Proving Temple's hypothesis for ¹Σ⁺, ³Σ⁺ and ³Π in LiHeH⁴⁺ (line with spacings R and 2R, R = 1.25 bohr)

Two electrons move in the continuum around fixed nuclei: He, H and Li lie on a line in that order, with spacings R and 2R, where R = 1.25. In atomic units Ĥ = h₁ + h₂ + 1/r₁₂, with h = −∇²/2 − 2/r_He − 1/r_H − 3/r_Li. Energies omit the nuclear repulsion, 2/1.25 + 3/2.5 + 6/3.75 = 4.4. The point group is C∞v, of whose rotations about the z axis only multiples of 45° are used to sort the states. In each of the sectors ¹Σ⁺ (totally symmetric), ³Σ⁺ and ³Π (transforming like x), the levels are E₀ ≤ E₁ ≤ …, with each multiplet counted once. How much repulsion must a bound on E₁ keep for Temple's inequality to bound E₀?

Bounds are rounded outwards (lower ones and ρ down, upper ones up). Gaps and widths come from the printed numbers, and the gaps are rounded up.

For a normalized ψ of K symmetrized correlated Gaussians, λ = ⟨Ĥ⟩ is an upper bound and r = (Ĥ − λ)ψ is the residual. If λ < ρ ≤ E₁, then (Ĥ − E₀)(Ĥ − ρ) ≥ 0, which gives Temple's E₀ ≥ λ − ‖r‖²/(ρ − λ). Even with half its kinetic energy, h is certified to stay above −11.8. So with T the electrons' kinetic energy and any s > 0, Ĥ + c ≥ (T + s)/2 for c = 23.6 + s/2. Dividing the product by Ĥ + c discounts the residual's short wavelengths, and gives the weighted bound E₀ ≥ λ − μ(ρ + c)/(ρ − λ) for a certified μ ≥ 2⟨r|(T + s)⁻¹|r⟩. Both norms are rounded up far enough to cover the rounding of λ.

The states of h below −1.12 are counted by the eigenvalues above 1 of its Birman–Schwinger kernel. Expanding that in 1518 Sturmians, with a bound on the rest, shows that eigenvalue number 18 is at most 0.963, so there are only 17: 7×σ + 4×π + δ. Gaussian orbitals |i⟩ approximate those, and 6×σ + 3×π more, marked °, allow for correlation. Bounds on their residuals prove h ≥ Σ eᵢ|i⟩⟨i| − 1.12(1 − P), where P projects on all 29. These are the main ones used below, with their radius about the centre of charge, their mean inverse distance from each kind of centre (which shows where they sit) and their e:

orbital | √⟨r²⟩ | ⟨1/r_He⟩ | ⟨1/r_H⟩ | ⟨1/r_Li⟩ | e
1σ | 1.75 | 0.27 | 0.40 | 3.00 | −5.440
2σ | 2.00 | 1.86 | 1.00 | 0.29 | −3.699
3σ | 1.54 | 0.78 | 1.00 | 0.55 | −2.632
1π | 2.11 | 0.34 | 0.47 | 0.67 | −2.077
4σ | 2.2 | 0.54 | 0.76 | 0.67 | −1.869
5σ | 2.8 | 0.28 | 0.37 | 0.78 | −1.837
2π | 2.4 | 0.56 | 0.56 | 0.44 | −1.787
7σ | 3.5 | 0.44 | 0.40 | 0.33 | −1.289
3π | 3.0 | 0.44 | 0.42 | 0.40 | −1.265
4π | 3.8 | 0.26 | 0.31 | 0.34 | −1.159
9σ° | 2.7 | 0.31 | 0.52 | 1.23 | −0.862
5π° | 2.6 | 0.75 | 0.62 | 0.58 | −0.853
7π° | 2.7 | 0.46 | 0.46 | 1.04 | −0.322

Without repulsion a configuration has its bare energy, the sum of its e. A state with an electron outside P is only known to lie above −5.440 − 1.12 = −6.560, a ceiling on every bound from these orbitals. Bazley's projection restores part of the repulsion: by Cauchy–Schwarz, 1/r₁₂ is at least the operator that is (Q r₁₂ Q)⁻¹ on a set Q of configurations and 0 elsewhere, so that replacement lowers every level. A bound is set either by an eigenvalue of the matrix inside Q or by something left outside. Q starts from the lowest two configurations. Each later step adds the lowest one outside if that holds the bound down, and otherwise the one that gains most at that step. The first few give a certificate: with their bare energies D on a diagonal and a rounded matrix M ≥ Q r₁₂ Q, completing squares in D + M⁻¹ − x leaves as many negative ones as there are eigenvalues below x. That is done with the exact M⁻¹ and shown rounded, without terms under 0.0005, and rounding M and x can leave it a little below the table's row for the same configurations. The conclusions use each table's last row, and not these short certificates. Each table also shows how far below λ the two bounds on E₀ fall with that ρ, rounded up.

¹Σ⁺ has 13·14/2 (σ⊗σ) + 7·8/2 (π⊗π) + 1·2/2 (δ⊗δ) = 120 configurations. With K = 256 (59 s), λ = −9.1581127, ‖r‖² = 0.304, s = 5, c = 26.1 and μ = 5.70×10⁻⁷.

added to Q | its bare energy | ρ set by | ρ | ρ − λ | Temple gap | weighted gap
nothing |  | 1σ 2σ | −9.139 | 0.0191127 | 16.0 | 0.0005059
(1σ)² | −5.440 − 5.440 = −10.880 | 1σ 2σ | −9.139 | 0.0191127 | 16.0 | 0.0005059
1σ 2σ | −5.440 − 3.699 = −9.139 | Q's matrix | −8.857 | 0.3011127 | 1.01 | 0.0000327
1σ 3σ | −5.440 − 2.632 = −8.072 | Q's matrix | −8.851 | 0.3071127 | 0.990 | 0.0000321
2σ 5σ | −3.699 − 1.837 = −5.536 | Q's matrix | −8.850 | 0.3081127 | 0.987 | 0.0000320
2σ 9σ° | −3.699 − 0.862 = −4.561 | Q's matrix | −8.850 | 0.3081127 | 0.987 | 0.0000320
1σ 4σ | −5.440 − 1.869 = −7.309 | Q's matrix | −8.849 | 0.3091127 | 0.984 | 0.0000319
all 120 |  | Q's matrix | −8.847 | 0.3111127 | 0.978 | 0.0000317

Dropping the repulsion already gives ρ > λ. For the first three, with x = −8.852:

rows of M | rows of M⁻¹, to four decimals | diagonal of D + M⁻¹ − x
0.731  −0.026  −0.111 | 1.3789  0.0193  0.0676 | −0.6491
−0.026  3.541  −0.482 | 0.0193  0.2906  0.0592 | 0.0036
−0.111  −0.482  2.402 | 0.0676  0.0592  0.4313 | 1.2113

The quadratic form is about 1.211(v₃ + 0.056v₁ + 0.049v₂)² − 0.653(v₁ − 0.025v₂)² + 0.0011v₂². Outside Q nothing is below (2σ)² at −7.398, so E₁ ≥ −8.852, against the table's −8.851.

³Σ⁺ has 13·12/2 (σ⊗σ) + 7·6/2 (π⊗π) = 99 configurations. With K = 256 (54 s), λ = −8.8408101, ‖r‖² = 0.273, s = 5, c = 26.1 and μ = 1.07×10⁻⁶.

added to Q | its bare energy | ρ set by | ρ | ρ − λ | Temple gap | weighted gap
nothing |  | 1σ 3σ | −8.072 | 0.7688101 | 0.356 | 0.0000251
1σ 2σ | −5.440 − 3.699 = −9.139 | 1σ 3σ | −8.072 | 0.7688101 | 0.356 | 0.0000251
1σ 3σ | −5.440 − 2.632 = −8.072 | Q's matrix | −7.648 | 1.1928101 | 0.229 | 0.0000166
1σ 4σ | −5.440 − 1.869 = −7.309 | Q's matrix | −7.639 | 1.2018101 | 0.228 | 0.0000165
1σ 5σ | −5.440 − 1.837 = −7.277 | Q's matrix | −7.634 | 1.2068101 | 0.227 | 0.0000164
1σ 7σ | −5.440 − 1.289 = −6.729 | Q's matrix | −7.631 | 1.2098101 | 0.226 | 0.0000164
3σ 5σ | −2.632 − 1.837 = −4.469 | Q's matrix | −7.629 | 1.2118101 | 0.226 | 0.0000164
all 99 |  | Q's matrix | −7.614 | 1.2268101 | 0.223 | 0.0000162

Dropping the repulsion already gives ρ > λ. For the first three, with x = −7.642:

rows of M | rows of M⁻¹, to four decimals | diagonal of D + M⁻¹ − x
3.55  −0.48  0.24 | 0.2900  0.0531  −0.0161 | −1.2070
−0.48  2.45  −0.57 | 0.0531  0.4412  0.0975 | 0.0112
0.24  −0.57  2.45 | −0.0161  0.0975  0.4324 | 0.7654

The quadratic form is about −1.207(v₁ − 0.044v₂ + 0.013v₃)² + 0.766(v₃ + 0.126v₂)² + 0.0013v₂². Outside Q nothing is below 1σ 5σ at −7.277, so E₁ ≥ −7.642, against the table's −7.639.

³Π has 13·7 (σ⊗π) + 7·1 (π⊗δ) = 98 configurations. With K = 256 (75 s), λ = −7.03904, ‖r‖² = 0.463, s = 5, c = 26.1 and μ = 1.62×10⁻⁵. This ψ also reaches ³Φ, which Bazley's bound puts above −6.560.

added to Q | its bare energy | ρ set by | ρ | ρ − λ | Temple gap | weighted gap
nothing |  | 1σ 2π | −7.227 | −0.18796 | no bound | no bound
1σ 1π | −5.440 − 2.077 = −7.517 | Q's matrix | −7.026 | 0.01304 | 35.6 | 0.02370
1σ 2π | −5.440 − 1.787 = −7.227 | Q's matrix | −6.805 | 0.23404 | 1.98 | 0.00134
1σ 5π° | −5.440 − 0.853 = −6.293 | Q's matrix | −6.798 | 0.24104 | 1.93 | 0.00130
1σ 7π° | −5.440 − 0.322 = −5.762 | Q's matrix | −6.791 | 0.24804 | 1.87 | 0.00127
1σ 3π | −5.440 − 1.265 = −6.705 | Q's matrix | −6.786 | 0.25304 | 1.83 | 0.00124
1σ 4π | −5.440 − 1.159 = −6.599 | Q's matrix | −6.782 | 0.25704 | 1.81 | 0.00122
all 98 |  | Q's matrix | −6.770 | 0.26904 | 1.73 | 0.00117

In this order it takes one configuration to lift ρ above λ. For the first three, with x = −6.801:

rows of M | rows of M⁻¹, to four decimals | diagonal of D + M⁻¹ − x
2.05  −0.69  −0.11 | 0.5305  0.1215  0.0335 | −0.1855
−0.69  3.12  −0.39 | 0.1215  0.3534  0.0478 | −0.0726
−0.11  −0.39  3.16 | 0.0335  0.0478  0.3235 | 0.8315

The quadratic form is about 0.832(v₃ + 0.040v₁ + 0.058v₂)² − 0.187(v₁ − 0.640v₂)² + 0.0011v₂². Outside Q nothing is below 1σ 3π at −6.705, so E₁ ≥ −6.801, against the table's −6.798.

Below, E₀ is enclosed by λ and the smallest gap. Separate Ritz calculations bound E₁ from above. The width of E₀'s enclosure is given relative to the ionization energy (the ion's ground energy, from a separate trial function, less this level's upper bound: −5.436 + 9.158 = 3.722 for ¹Σ⁺, −5.436 + 8.840 = 3.404 for ³Σ⁺, −5.436 + 7.039 = 1.603 for ³Π).

sector | leading configurations of E₀ → E₁ (uncertified) | E₀ | width | E₁ | E₁ − E₀
¹Σ⁺ | (1σ)² (96%) → 1σ 2σ (99%) | [−9.1581444, −9.1581127] | 0.00085% | [−8.847, −8.839] | [0.311, 0.320]
³Σ⁺ | 1σ 2σ (over 99%) → 1σ 3σ (96%) | [−8.8408263, −8.8408101] | 0.00048% | [−7.614, −7.605] | [1.226, 1.236]
³Π | 1σ 1π (64%) → 1σ 2π (59%) | [−7.04021, −7.03904] | 0.073% | [−6.77, −6.741] | [0.269, 0.300]

The lowest triplet is ³Σ⁺, as the same methods give ³Π ≥ −7.04021 and at least −6.560 in every other sector.